Choosing N-representability conditions beyond P, Q and G: 8 electrons in 8 orbitals of triplet tetramethyleneethane with its C1–C2–C4–C5 dihedral at 30°

Triplet tetramethyleneethane (C₆H₈, SMILES C=C([CH2])C(=C)[CH2], with its heavy atoms numbered from the left), turned about its C2–C4 bond so that the dihedral C1–C2–C4–C5 is 30° (from 129°). Bond lengths in Å: C1–C2, C2–C3, C4–C5, C4–C6 1.38; C2–C4 1.49. We keep 8 electrons in 8 delocalized ROHF/6-31G orbitals of the triplet, named by their main parts, and freeze the other 36. Filled in the mean field: 1 = σ(C2–C4), 2 = π(C1–C2–C3) + π(C5–C4–C6), 3 = π(C1–C2–C3) − π(C5–C4–C6). Half filled: 4 = [p(C1) − p(C3)] + [p(C5) − p(C6)], 5 = [p(C1) − p(C3)] − [p(C5) − p(C6)]. Empty: 6 = π*(C1–C2–C3) + π*(C5–C4–C6), 7 = π*(C1–C2–C3) − π*(C5–C4–C6), 8 = σ*(C2–C4).

H = Σ h_pq E_pq + ½ Σ (pq|rs)(E_pq E_rs − δ_qr E_ps), where E_pq = a_p†a_q + b_p†b_q, and a and b annihilate up and down electrons. Our bounds are for this finite model, defined by these rounded integrals, with h_pq = h_qp, (pq|rs) = (qp|rs) = (rs|pq) and all others zero. Repulsion integrals under 3 were replaced by their mean field. All energies are in millihartree.
h11 = −3421, h22 = −2559, h33 = −2317, h44 = −1930, h55 = −1915, h66 = −2111, h77 = −2161, h88 = −2421, h15 = −9, h26 = 380, h37 = 356, h48 = −9
(11|11) = 704, (11|22) = 396, (11|33) = 339, (11|44) = 263, (11|55) = 261, (11|66) = 383, (11|77) = 428, (11|88) = 656, (22|22) = 328, (22|33) = 304, (22|44) = 261, (22|55) = 261, (22|66) = 317, (22|77) = 343, (22|88) = 396, (33|33) = 293, (33|44) = 264, (33|55) = 264, (33|66) = 301, (33|77) = 318, (33|88) = 346, (44|44) = 265, (44|55) = 266, (44|66) = 271, (44|77) = 269, (44|88) = 265, (55|55) = 268, (55|66) = 272, (55|77) = 270, (55|88) = 265, (66|66) = 322, (66|77) = 342, (66|88) = 386, (77|77) = 378, (77|88) = 441, (88|88) = 661
(12|12) = 28, (13|13) = 7, (16|16) = 28, (17|17) = 18, (18|18) = 157, (23|23) = 92, (24|24) = 45, (25|25) = 35, (26|26) = 56, (27|27) = 51, (28|28) = 14, (34|34) = 51, (35|35) = 64, (36|36) = 42, (37|37) = 55, (38|38) = 10, (45|45) = 108, (46|46) = 60, (47|47) = 34, (56|56) = 53, (57|57) = 41, (67|67) = 113, (68|68) = 17, (78|78) = 28
(11|15) = 6, (11|26) = −122, (11|37) = −110, (11|48) = 4, (22|26) = −56, (22|37) = −55, (33|26) = −32, (33|37) = −34, (44|26) = 6, (44|37) = 6, (55|26) = 8, (55|37) = 7, (66|26) = −41, (66|37) = −39, (77|26) = −66, (77|37) = −67, (88|15) = 5, (88|26) = −120, (88|37) = −115, (88|48) = 4
(12|16) = −28, (12|25) = −4, (12|34) = −3, (12|38) = 15, (12|78) = −26, (13|17) = −11, (13|28) = 10, (13|68) = −10, (16|38) = −15, (16|78) = 26, (17|24) = −3, (17|28) = −15, (17|68) = 17, (18|23) = 72, (18|27) = −60, (18|36) = −25, (18|45) = 37, (18|67) = 91, (23|27) = −29, (23|36) = 12, (23|45) = 83, (23|67) = 97, (24|35) = 53, (24|46) = 49, (24|57) = 40, (24|68) = −3, (25|34) = 42, (25|47) = 32, (25|56) = 41, (26|37) = 55, (27|36) = 37, (27|45) = 11, (27|67) = −35, (28|68) = −15, (34|47) = 39, (34|56) = 50, (35|46) = 60, (35|57) = 49, (36|45) = 47, (36|67) = 9, (38|78) = −16, (45|67) = 87, (46|57) = 49, (47|56) = 42

How cheaply can we bound the energy E of the lowest triplet to within 0.7? The variational 2-RDM (two-electron reduced density matrix) lower bound, or bootstrap, is a semidefinite program. Its unknowns are the one- and two-body moments (expectation values), and it minimizes ⟨H⟩ under conditions that the true state meets. The moments that it finds, the minimizer, need not be those of any state. They can be taken real, and averaged over spin rotations and the changes of orbitals' signs that leave H unchanged. For an open shell, averaging over rotations makes the program smaller but the bound weaker. We start with the sum rules ⟨N⟩ = 8, ⟨E_pq N⟩ = 8⟨E_pq⟩ and ⟨S²⟩ = 2, and with ⟨O†O⟩ ≥ 0 for every O that removes two electrons (the P condition), adds two (Q) or moves one (G). At each step we try further conditions, going on to larger ones, up to a limit, if none gains much. We shortlist them by their results, and from that list keep the cheapest that meets the target, or else the cheapest that gains at least three quarters as much as the best.

For orbital 1, say, α1 = a1†a1, β1 = b1†b1, α1′ = 1 − α1, n1 = E11, m1 = 2 − n1, q1 = n1 − 1, S1 is its spin, and z1, s1 and d1 project on zero, single and double occupation. A configuration lists the number of electrons in each orbital. The upper bound comes from a trial state, here the lowest triplet eigenvector, at −12200.17. Its main configurations, with their weights rounded down, are 22211000 85.4%, 21211100 2.7%, 22111010 2.3%, 22102100 1.9%, 22120100 1.8%, 21111110 1.7%. Numbers are computed in floating point unless they are called proved. Proved bounds are rounded outwards. Unproved energies and gains can be off by 1 in their last digit, as we round them so that they add up. Working uses the printed numbers, an expectation value given without working uses the unrounded moments, and a 0 may be a small number rounded.

Step 1. P, Q and G give −12220.43, which leaves a gap of 20.26. We show a few of the moments, rounded, in units of 10⁻³. We mostly pick ones that differ a lot from the trial state's, or that a test below depends on.
moment | meaning | trial state | minimizer
s4 | orbital 4 singly occupied | 951 | 985
s5 | orbital 5 singly occupied | 951 | 991
z1 | σ(C2–C4) empty | 6 | 10
S1·S2 | spin correlation of σ(C2–C4) and orbital 2 | −1 | −5
S3·S7 | spin correlation of orbital 3 and orbital 7 | 4 | −10
E62E73 | electrons from orbital 2 to orbital 6 and from orbital 3 to orbital 7 | −161 | −287
E81E72 | electrons from σ(C2–C4) to σ*(C2–C4) and from orbital 2 to orbital 7 | 96 | 154
Against the trial state, the minimizer changes the terms of H that move no electrons by +12.0. Among the others, it saves most on moving two electrons from orbitals 2 and 3 to orbitals 6 and 7 (−9.0), then two electrons from σ(C2–C4) and orbital 2 to orbital 7 and σ*(C2–C4) (−8.2), then two electrons from orbitals 3 and 4 to orbitals 5 and 6 (−4.6).

Erdahl's T1 condition is ⟨O†O + OO†⟩ ≥ 0 for any sum O of products of three annihilators. The three-body terms cancel. T2 is like T1, but for products of a creator followed by two annihilators. The negative eigenvalues of the whole T1 matrix, over spin orbitals, add up to −796 in those units, with most weight on products of the orbitals 246 (6%), 357 (6%), 256 (5%) and 347 (5%). Those of T2 add up to −3053, led by 3†26 (2%), 6†37 (2%), 2†35 (2%) and 7†46 (2%).

To find the numbered tests, we scan thousands of simple inequalities at the minimizer, and pick a few that it breaks, favouring short ones with a large estimated gain.

(1) The spin of σ(C2–C4) can't pair fully with orbital 2 and σ*(C2–C4) at once. They have spin j ≤ 1, and its product with a spin ½ is at least −(j + 1)/2. So S1·(S2 + S8) ≥ −s1.
⟨s1 + S1·S2 + S1·S8⟩ = 4 + (−5) + (−3) = −4, which is impossible. The trial state gives 1.3. Mixing in 4/5.3 ≈ 75% of the trial state would repair it, so alone it can close at most that much of the gap.

(2) W = 2 S1·S2 − S1·S4 vanishes unless σ(C2–C4) has an unpaired electron. If only orbital 2 has one too, W ≥ −3/2, and if only 4 has, W ≥ −¼. If both have, W is ¼ in the quartet and −¼ ± ½√7 in the doublets. So, rounding down, W ≥ −(13/8) s1.
⟨(13/8) s1 + 2 S1·S2 − S1·S4⟩ = (13/8)(4) + 2(−5) − 5 = −8.5, which is impossible. The trial state gives 4.8.

Braces limit O to some orbitals. Three sets in braces give the orbitals for each of O's three factors. We can ask that a few orbitals have a positive reduced density matrix, with only the electron numbers and spins that the other orbitals can complete. Its higher moments are new unknowns, shared with any other condition on those orbitals. Occupation probabilities are only the diagonal of a density matrix: each pattern of up and down electrons on the orbitals gets a nonnegative probability.
A condition's cost is its number of Lagrange multipliers: one for an equation or inequality, and r(r + 1)/2 for each spin block with r rows, which makes 6304 for P, Q and G. Its least eigenvalue is that of its matrix at the current minimizer, in the moments' units, with a row for each distinct product of operators. Its gain is the rise in the bound when we add it and solve again. A density matrix has a row for each allowed state. Higher moments are chosen to make the least eigenvalue as large as possible, even where kept conditions share them.
To search for good orbitals for a type of condition, we estimate the gains of many choices, solve with up to three of the most promising, and list the best. Other candidates may just take the orbitals of a numbered test. In all we solve with 12 conditions, and list 8.
condition | cost | least eigenvalue | gain
(1) alone | 1 | – | 0.38
occupation probabilities of {1,4,8} | 36 | −0.21 | 0.22
T2 on {3,6,7}†{4,5}{4,5} | 84 | −30 | 0.77
density matrix of {1,2,4} | 105 | −0.54 | 0.21
(1) for every choice of orbitals | 168 | – | 0.58
T1 on {1,6,7,8} | 220 | −2.7 | 0.99
T2 on {1,2,8} | 423 | −3.5 | 0.62
T1 on {4,5}{2,3,6}{4,5,6,7} | 686 | −32 | 4.64
We keep T1 on {4,5}{2,3,6}{4,5,6,7}, and the gap falls to 15.62.

Step 2. The unit is now 10⁻⁴.
moment | meaning | trial state | minimizer
z1 | σ(C2–C4) empty | 59 | 95
S2·S6 | spin correlation of orbital 2 and orbital 6 | 44 | −68
S5·S8 | spin correlation of orbital 5 and σ*(C2–C4) | −1 | 51
E21E87 | electrons from σ(C2–C4) to orbital 2 and from orbital 7 to σ*(C2–C4) | 162 | 385
E81E72 | electrons from σ(C2–C4) to σ*(C2–C4) and from orbital 2 to orbital 7 | 958 | 1499

The negative eigenvalues of T1 add up to −3625, led by 178 (6%), 168 (6%), 148 (4%) and 158 (4%). Those of T2 add up to −15011, led by 3†18 (2%), 6†37 (2%), 2†18 (2%) and 3†26 (2%).

(3) W = S1·S2 − S1·S7 vanishes unless σ(C2–C4) has an unpaired electron. If only orbital 2 has one too, W ≥ −¾, and if only 7 has, W ≥ −¼. If both have, W is 0 in the quartet and ±½√3 in the doublets. So, rounding down, W ≥ −⅞ s1.
⟨⅞ s1 + S1·S2 − S1·S7⟩ = ⅞(37) + (−60) − 27 ≈ −55, which is impossible. The trial state gives 17.6. So alone it can close at most 55/72.6 ≈ 76% of the gap.

(4) This tests the amplitude for moving two electrons from σ(C2–C4) and orbital 7 to orbital 2 and σ*(C2–C4) with the T2 operators u = b1†a1a8 and v = b2†a1a7, writing (u,v) for ⟨u†v + vu†⟩.
(u,u) = ⟨α1β1′α8 + α1′β1α8′⟩ = ⟨½ m1 − z1 + ⅔ S1·S8⟩ = ½(227) − 95 + ⅔(−26) ≈ 1.2
(v,v) = ⟨α1β2′α7 + α1′β2α7′⟩ = ⟨½ m1 − ¼ m1m2 − ¼ m1n7 + ¼ m2n7 + ⅓ S1·S2 + ⅓ S1·S7 + ⅓ S2·S7⟩ = ½(227) − ¼(218) − ¼(232) + ¼(600) + ⅓(−60) + ⅓(27) + ⅓(47) ≈ 156
(u,v) = ⟨−a8†b2†b1a7⟩ = ⟨−⅓ E21E87 − ⅙ E81E27⟩ = −⅓(385) − ⅙(−226) ≈ −91
For O = 3u + v, (O,O) = 9(1.2) + 156 + 6(−91) ≈ −379, which is impossible. The trial state gives 81.

(5) The spin of orbital 5 can couple to σ*(C2–C4) only while that holds one electron, and S5·S8 is −¾ in a singlet and ¼ in a triplet. So S5·S8 ≤ ¼ s8.
⟨¼ s8 − S5·S8⟩ = ¼(47) − 51 ≈ −39, which is impossible. The trial state gives 12.2.

T2′ extends T2 by letting each of its two squares add its own single annihilators, on any of the same orbitals, to O. A triangle inequality says that the probabilities of an occupation pattern on three spin orbitals and of its opposite have a nonnegative sum.
We solve with 27 conditions, and list 12. From a long list like this one we also drop some at random, but never the best of all.
condition | cost | least eigenvalue | gain
(3) alone | 1 | – | 0.21
(4) with any coefficients | 3 | −40 | 1.15
(5) for every choice of orbitals | 56 | – | 0.26
density matrix of {1,2,7} | 105 | −2.4 | 0.26
T1 on {1,6,7,8} | 220 | −36 | 1.28
T2′ on {1,2,8} | 606 | −43 | 0.80
T2 on {1,2,3,5}†{1,2}{7,8} | 664 | −63 | 1.60
all triangle inequalities | 1120 | −34 | 0.66
T2′ on {1,2,3,7}†{1,8}{1,2,7,8} | 1921 | −70 | 2.49
T2′ on {1,2,3,5,7}†{1}{3,4,6,7,8} | 2536 | −62 | 2.33
T1 on {2,3,4,5,6,7} | 2695 | −75 | 4.76
T2′ on {1,2,7,8} | 2928 | −88 | 2.79
We keep T1 on {2,3,4,5,6,7}, and the gap falls to 10.86.

Step 3.
moment | meaning | trial state | minimizer
z1 | σ(C2–C4) empty | 59 | 94
S2·S6 | spin correlation of orbital 2 and orbital 6 | 44 | −14
S5·S8 | spin correlation of orbital 5 and σ*(C2–C4) | −1 | 49
E21E87 | electrons from σ(C2–C4) to orbital 2 and from orbital 7 to σ*(C2–C4) | 162 | 331
E71E82 | electrons from σ(C2–C4) to orbital 7 and from orbital 2 to σ*(C2–C4) | −68 | 411

The negative eigenvalues of T1 add up to −2587, led by 178 (7%), 128 (7%), 168 (6%) and 148 (6%). Those of T2 add up to −11690, led by 2†18 (3%), 1†23 (3%), 2†17 (3%) and 3†18 (2%).

(6) The spin of σ(C2–C4) can't pair fully with orbitals 2, 3 and 8 at once. They have spin j ≤ 3/2. So S1·(S2 + S3 + S8) ≥ −(5/4) s1.
⟨(5/4) s1 + S1·S2 + S1·S3 + S1·S8⟩ = (5/4)(23) + (−50) + (−27) + (−18) ≈ −66, which is impossible. The trial state gives 16.8. So alone it can close at most 66/82.8 ≈ 80% of the gap.

(7) This tests the amplitude for moving two electrons from σ(C2–C4) and orbital 7 to orbital 2 and σ*(C2–C4) with the T2 operators u = b1†a1a8, v = b2†a1a7 and w = b3†a3a8.
(u,u) = ⟨α1β1′α8 + α1′β1α8′⟩ = ⟨½ m1 − z1 + ⅔ S1·S8⟩ = ½(211) − 94 + ⅔(−18) = −0.5, which is already impossible
(v,v) = ⟨α1β2′α7 + α1′β2α7′⟩ = ⟨½ m1 − ¼ m1m2 − ¼ m1n7 + ¼ m2n7 + ⅓ S1·S2 + ⅓ S1·S7 + ⅓ S2·S7⟩ = ½(211) − ¼(233) − ¼(226) + ¼(532) + ⅓(−50) + ⅓(23) + ⅓(45) ≈ 130
(w,w) = ⟨α3β3′α8 + α3′β3α8′⟩ = ⟨½ m3 − z3 + ⅔ S3·S8⟩ = ½(1248) − 177 + ⅔(9) = 453
(u,v) = ⟨−a8†b2†b1a7⟩ = ⟨−⅓ E21E87 − ⅙ E81E27⟩ = −⅓(331) − ⅙(−190) ≈ −79
(u,w) = ⟨−a1†b3†b1a3⟩ = ⟨⅔ S1·S3⟩ = ⅔(−27) = −18
(v,w) = 0
For O = 14u + 6v + w, (O,O) = 196(−0.5) + 36(130) + 453 + 168(−79) + 28(−18) + 12(0) = −8741, which is impossible. The trial state gives 3380.

Three-positivity is ⟨O†O⟩ ≥ 0 for every O with terms of degree one and three, with the three-body moments as new unknowns.
We solve with 11 conditions, and list 8.
condition | cost | least eigenvalue | gain
(6) alone | 1 | – | 0.25
(7) with any coefficients | 6 | −38 | 1.07
T2 on {1,2,3}†{1,3}{7,8} | 378 | −44 | 1.21
T1 on {8}{1,2,3}{1,2,3,4,6,7,8} | 543 | −49 | 1.64
density matrix of {1,2,3,8} | 943 | −1.4 | 1.94
three-positivity on {1,2,8} | 1094 | −57 | 0.84
T2 on {1,2,7,8} | 2380 | −56 | 2.09
T2′ on {1,2,7,8} | 2928 | −89 | 2.77
We keep T2 on {1,2,7,8}, and the gap falls to 8.77.

Step 4.
moment | meaning | trial state | minimizer
d8 | σ*(C2–C4) doubly occupied | 57 | 70
m1m3 | holes in σ(C2–C4) times holes in orbital 3 | 28 | 259
m1n8 | holes in σ(C2–C4) times electrons in σ*(C2–C4) | 268 | 361
S2·S6 | spin correlation of orbital 2 and orbital 6 | 44 | −23
E53E64 | electrons from orbital 3 to orbital 5 and from orbital 4 to orbital 6 | −1553 | −1930
Against the trial state, the minimizer changes the terms of H that move no electrons by +11.0. Among the others, it saves most on moving two electrons from orbitals 3 and 4 to orbitals 5 and 6 (−4.6), then two electrons from σ(C2–C4) and orbital 2 to orbital 7 and σ*(C2–C4) (−3.9), then two electrons from orbitals 2 and 6 to orbitals 3 and 7 (−2.6).

The negative eigenvalues of T1 add up to −1635, led by 148 (7%), 128 (7%), 138 (7%) and 158 (6%). Those of T2 add up to −7547, led by 3†18 (3%), 6†18 (3%), 3†16 (2%) and 4†18 (2%).

(8) X = m1 − n8, or 2 less the electrons in σ(C2–C4) and σ*(C2–C4), takes integer values, so X² ≥ X.
⟨X⟩ = ⟨m1 − n8⟩ = 225 − 201 = 24
⟨X²⟩ = ⟨m1 + n8 + 2 z1 + 2 d8 − 2 m1n8⟩ = 225 + 201 + 2(82) + 2(70) − 2(361) = 8
⟨½X(X − 1)⟩ = ½(8) − ½(24) = −8, which is impossible. The trial state gives 4.2.

We solve with 14 conditions, and list 10.
condition | cost | least eigenvalue | gain
(8) for every choice of orbitals | 28 | – | 0.12
T2 on {2,3,4,5,6,7}†{1,8}{1,8} | 321 | −41 | 0.58
three-positivity on {1,6,8} | 1094 | −15 | 0.73
T1 on {3,6,8}{1,2,4,8}{1,2,3,6,8} | 1843 | −56 | 1.29
density matrices of {1,3,6,8} and {1,6,7,8} | 1886 | −1.2 | 1.82
T2 on {1,2,3,4,6,7}†{1,8}{1,2,3,6,8} | 5559 | −56 | 1.24
three-positivity on {1,3,6,8} | 5732 | −56 | 1.37
T1 on {1,2,3,4,6,7,8} | 6958 | −60 | 2.18
all of T1 | 15792 | −70 | 3.14
T2 on {1,2,3,4,5,6,7,8}†{4,5,8}{1,2,3,4,5,8} | 28092 | −57 | 1.50
We keep all of T1, and the gap falls to 5.63.

Step 5.
moment | meaning | trial state | minimizer
q4 | excess electrons in orbital 4 | 6 | 105
m1q4 | holes in σ(C2–C4) times excess electrons in orbital 4 | 0 | 171
q4n8 | excess electrons in orbital 4 times electrons in σ*(C2–C4) | 0 | 168
E53E64 | electrons from orbital 3 to orbital 5 and from orbital 4 to orbital 6 | −1553 | −1918
E81E72 | electrons from σ(C2–C4) to σ*(C2–C4) and from orbital 2 to orbital 7 | 958 | 1161

The whole T1 matrix has hardly any negative part. The negative eigenvalues of T2 add up to −1449, led by 8†18 (7%), 1†18 (3%), 5†44 (3%) and 4†45 (3%).

We solve with 8 conditions, and list 6.
condition | cost | least eigenvalue | gain
occupation probabilities of {1,4,8} | 36 | −0.16 | 0.01
density matrix of {1,2,7,8} | 943 | −0.16 | 0.33
all triangle inequalities | 1120 | 0.26 | 0.00
T1 on {1,2,3,4,6,7,8} | 6958 | 0.02 | 0.00
T2 on {2,3,4,5,6,7} | 27531 | −92 | 0.67
T2 on {1,2,3,4,6,7,8}†{1,3,4,5}{2,4,5,6,7,8} | 58464 | −71 | 0.65
The last addition has cut the gain of T1 on {1,2,3,4,6,7,8} from 2.18 to 0.00. We keep T2 on {2,3,4,5,6,7}, and the gap falls to 4.96.

Step 6.
moment | meaning | trial state | minimizer
q4 | excess electrons in orbital 4 | 6 | 85
m1q4 | holes in σ(C2–C4) times excess electrons in orbital 4 | 0 | 146
q4n8 | excess electrons in orbital 4 times electrons in σ*(C2–C4) | 0 | 152
E53E64 | electrons from orbital 3 to orbital 5 and from orbital 4 to orbital 6 | −1553 | −1776
E81E72 | electrons from σ(C2–C4) to σ*(C2–C4) and from orbital 2 to orbital 7 | 958 | 1166

The negative eigenvalues of T2 add up to −665, led by 8†18 (12%), 1†18 (7%), 4†45 (3%) and 8†88 (3%).

condition | cost | least eigenvalue | gain
all triangle inequalities | 1120 | 0.30 | 0.00
three-positivity on {1,2,3,7,8} | 21330 | −13 | 0.38
T2 on {1,2,3,4,6,7,8}†{1,3,4,5}{2,4,5,6,7,8} | 58464 | −15 | 0.24
T2 on {1,2,3,4,6,7,8} | 69874 | −25 | 0.37
We keep three-positivity on {1,2,3,7,8}, and the gap falls to 4.58.

Step 7.
moment | meaning | trial state | minimizer
q4 | excess electrons in orbital 4 | 6 | 83
m1q4 | holes in σ(C2–C4) times excess electrons in orbital 4 | 0 | 145
q4n8 | excess electrons in orbital 4 times electrons in σ*(C2–C4) | 0 | 154
E53E64 | electrons from orbital 3 to orbital 5 and from orbital 4 to orbital 6 | −1553 | −1793
E81E72 | electrons from σ(C2–C4) to σ*(C2–C4) and from orbital 2 to orbital 7 | 958 | 1144
Against the trial state, the minimizer changes the terms of H that move no electrons by +5.7. Among the others, it saves most on moving two electrons from orbitals 3 and 4 to orbitals 5 and 6 (−2.9), then two electrons from σ(C2–C4) and orbital 2 to orbital 7 and σ*(C2–C4) (−2.4), then two electrons from orbitals 2 and 3 to orbitals 6 and 7 (−1.9).

The negative eigenvalues of T2 add up to −556, led by 8†18 (8%), 1†18 (6%), 5†45 (4%) and 4†45 (4%).

We solve with 5 conditions, and list 4.
condition | cost | least eigenvalue | gain
occupation probabilities of {4,5,8} | 36 | 0.15 | 0.00
three-positivity on {1,3,6,7,8} | 21330 | −5.8 | 0.32
T2 on {1,2,3,4,6,7,8} | 69874 | −15 | 0.19
T2 on {1,2,3,4,5,6,7,8}†{1,4,5,8}{2,3,4,6,7,8} | 76324 | −16 | 0.31
We keep three-positivity on {1,3,6,7,8}, and the gap falls to 4.26.

In one more step we solve with 3 conditions, but the one that we would keep narrows the gap by only 4%. We stop without it.

These seven additions cost 91744, and fall short of the target. Leaving out each addition in turn would lose 0.00, 0.00, 0.00, 0.94, 0.68, 0.27 and 0.32. For comparison, P, Q and G would leave 5.85 with all of T1 at a cost of 15792, or 0.78 with all of T2′ at a cost of 164856.

For the member of the multiplet with Sz = S, which S₊ annihilates, instead of the average over rotations, P, Q and G alone would cost 18200 and leave an energy gap of 7.61.

For the conditions that we kept, the Lagrange multipliers write H as a constant plus terms with nonnegative expectation values (a sum-of-squares certificate, too long to print). Rounding them and the trial state, checking in exact arithmetic and rounding the result outwards proves −12204.43 ≤ E ≤ −12200.16.
Evaluating the certificate in the trial state shows where the remaining gap is, rounded so as to add up: 0.07 in P, 0.03 in Q, 1.47 in G, 0.77 in all of T1, 1.63 in T2 on {2,3,4,5,6,7}, 0.15 in three-positivity on {1,2,3,7,8} and 0.14 in three-positivity on {1,3,6,7,8}. The other conditions have under 0.01 each.